Order of two Bloch levels at Γ in a rectangular lattice with plane group pm

A particle in the infinite continuum has H = −∇² + V, with

V = −0.1 C₁ + 0.2 C₂ − 0.1 C₃
C₁ = cos y
C₂ = sin y
C₃ = cos x cos y

The coordinates are the phases bᵢ·r of the cell's reciprocal basis, so ∇² = ∂x² + 0.5∂y², with energies in units of ħ²b₁²/2m. Reciprocal vectors G = (h, j) have integer entries, and |G|² = h² + 0.5j².

At Bloch vector k = (0, 0), sector A is even under (x, y) → (−x, y). Sector B is odd under (−x, y). Bound their lowest levels, E_A and E_B, and Δ = E_B − E_A.

Bounds are rounded outwards (lower ones down, upper ones up). Percentages and bounds on Δ come from the printed numbers.

Term by term V ≥ −(0.1×1 + 0.2×1 + 0.1×1) = −0.4, and subdividing the cell proves V ≥ v = −0.283.

Sector A has symmetrized waves of kinetic energy 0, 0.5, 0.5, …, of which seven are needed.

function | kinetic energy t | mean square
f₁ = 1 | 0 | 1
f₂ = cos y | 0.5 | 1/2
f₃ = sin y | 0.5 | 1/2
f₄ = cos x cos y | 1.5 | 1/4
f₅ = cos 2y | 2 | 1/2
f₆ = sin 2y | 2 | 1/2
f₇ = cos x sin 2y | 3 | 1/4

C₁f₁ = f₂
C₂f₁ = f₃
C₃f₁ = f₄
Vf₁ = −0.1 f₂ + 0.2 f₃ − 0.1 f₄
C₁f₃ = (1/2) f₆
C₂f₃ = (1/2) f₁ − (1/2) f₅
C₃f₃ = (1/2) f₇
Vf₃ = 0.1 f₁ − 0.1 f₅ − 0.05 f₆ − 0.05 f₇

So f₁ has energy θ = 0, and squared couplings (after normalization) w₂ = 0.1²/2 = 0.005, w₃ = 0.2²/2 = 0.02 and w₄ = 0.1²/4 = 0.0025. Orthogonal to f₁ and f₃, H ≥ t + v ≥ 0.5 − 0.283 = 0.217. So E = −0.0567 is a lower bound if the Schur complement of H − E on f₁ and f₃ is nonnegative. Each other function lowers that by at most the product of its couplings over t + v − E, which leaves [[a, b], [b, c]], with
a = 0.0567 − 0.005/0.2737 − 0.0025/1.2737 ≥ 0.03646
c = 0.27835 − 0.00625/1.7737 − 0.000625/2.7737 ≥ 0.2746
b = 0.1
As a > 0 and ac ≥ b², E_A ≥ −0.0567. From above, f₁ + u f₃ has energy (0.2 u + 0.25 u²)/(1 + 0.5 u²), and u = −0.37 gives E_A ≤ −0.0372.

Sector B starts at t = 1, 1.5, 1.5, …, of which seven are needed.

function | t | mean square
g₁ = sin x | 1 | 1/2
g₂ = sin x sin y | 1.5 | 1/4
g₃ = sin x cos y | 1.5 | 1/4
g₄ = sin x sin 2y | 3 | 1/4
g₅ = sin x cos 2y | 3 | 1/4
g₆ = sin 2x cos y | 4.5 | 1/4
g₇ = sin 2x sin 2y | 6 | 1/4

C₁g₁ = g₃
C₂g₁ = g₂
C₃g₁ = (1/2) g₆
Vg₁ = 0.2 g₂ − 0.1 g₃ − 0.05 g₆
C₁g₂ = (1/2) g₄
C₂g₂ = (1/2) g₁ − (1/2) g₅
C₃g₂ = (1/4) g₇
Vg₂ = 0.1 g₁ − 0.05 g₄ − 0.1 g₅ − 0.025 g₇

Here θ = 1, and w₂ = 0.2²/2 = 0.02, w₃ = 0.1²/2 = 0.005 and w₆ = 0.05²/2 = 0.00125. Keeping g₁ and g₂, with E = 0.9447 below 1.5 − 0.283:
a = 0.0553 − 0.005/0.2723 − 0.00125/3.2723 ≥ 0.03655
c = 0.27765 − 0.00625/1.7723 − 0.0003125/4.7723 ≥ 0.27405
b = 0.1
As a > 0 and ac ≥ b², E_B ≥ 0.9447. From above, g₁ + u g₂ has energy (1 + 0.2 u + 0.75 u²)/(1 + 0.5 u²), and u = −0.37 gives E_B ≤ 0.9628.

So far 0.9819 ≤ Δ ≤ 1.0195, which already puts A lower. Now let P project on a sector's n functions of least kinetic energy, listed above or not. Ritz's upper bound ignores the rest. Schur's lower bound keeps the couplings to them, but lowers V to −0.283 among them. Aronszajn's lowers W = V + 0.283 ≥ 0 to WP(PWP)⁻¹PW, and also bounds the second level, which Temple's inequality needs.

sector | n | Ritz (upper) | Schur | Aronszajn | Temple | (upper − best lower)/splitting | time
A | 1 | 0.000 | −0.085 | −0.069 | −0.127 | 6.9% | 2 ms
A | 3 | −0.0458 | −0.0483 | −0.0482 | −0.0523 | 0.24% | 2 ms
A | 8 | −0.047819 | −0.047887 | −0.047885 | −0.048165 | 0.0066% | 3 ms
A | 19 | −0.04788016 | −0.04788017 | −0.04788017 | −0.04788020 | 1.0×10⁻⁶% | 4 ms
B | 1 | 1.000 | 0.916 | 0.932 | 0.879 | 6.8% | 2 ms
B | 3 | 0.95420 | 0.95327 | 0.95329 | 0.95010 | 0.091% | 3 ms
B | 8 | 0.953390 | 0.953375 | 0.953375 | 0.953262 | 0.0015% | 3 ms

Hence 1.00125516 ≤ Δ ≤ 1.00127017, and A is lower. Among all the levels at this k (uncertified), E_A is band 1 and E_B is band 4.

First-order perturbation theory gives Δ = 1. Second order gives 0 − 0.025/0.5 − 0.0025/1.5 ≈ −0.05167 for A, which is provably too low, by about 0.38% of |Δ|. For B it gives 1 − 0.025/0.5 − 0.00125/3.5 ≈ 0.94964, which is provably too low, by about 0.37% of |Δ|.

Against E_A ≈ −0.04788016, at n = 8 the Ritz value, −0.04781992, is 0.00006024 too high and the Schur bound, −0.04788621, is 0.00000605 too low. The omitted part of the state has mean kinetic energy 3.02 and mean potential −0.01 (uncertified), where the bound assumes −0.283. Giving every omitted function the least of their kinetic energies, 3, makes the Schur bound −0.04788687, which multiplies its error by 1.1. Using the floor −0.4 instead makes the Schur bound −0.04788914, which multiplies its error by 1.5.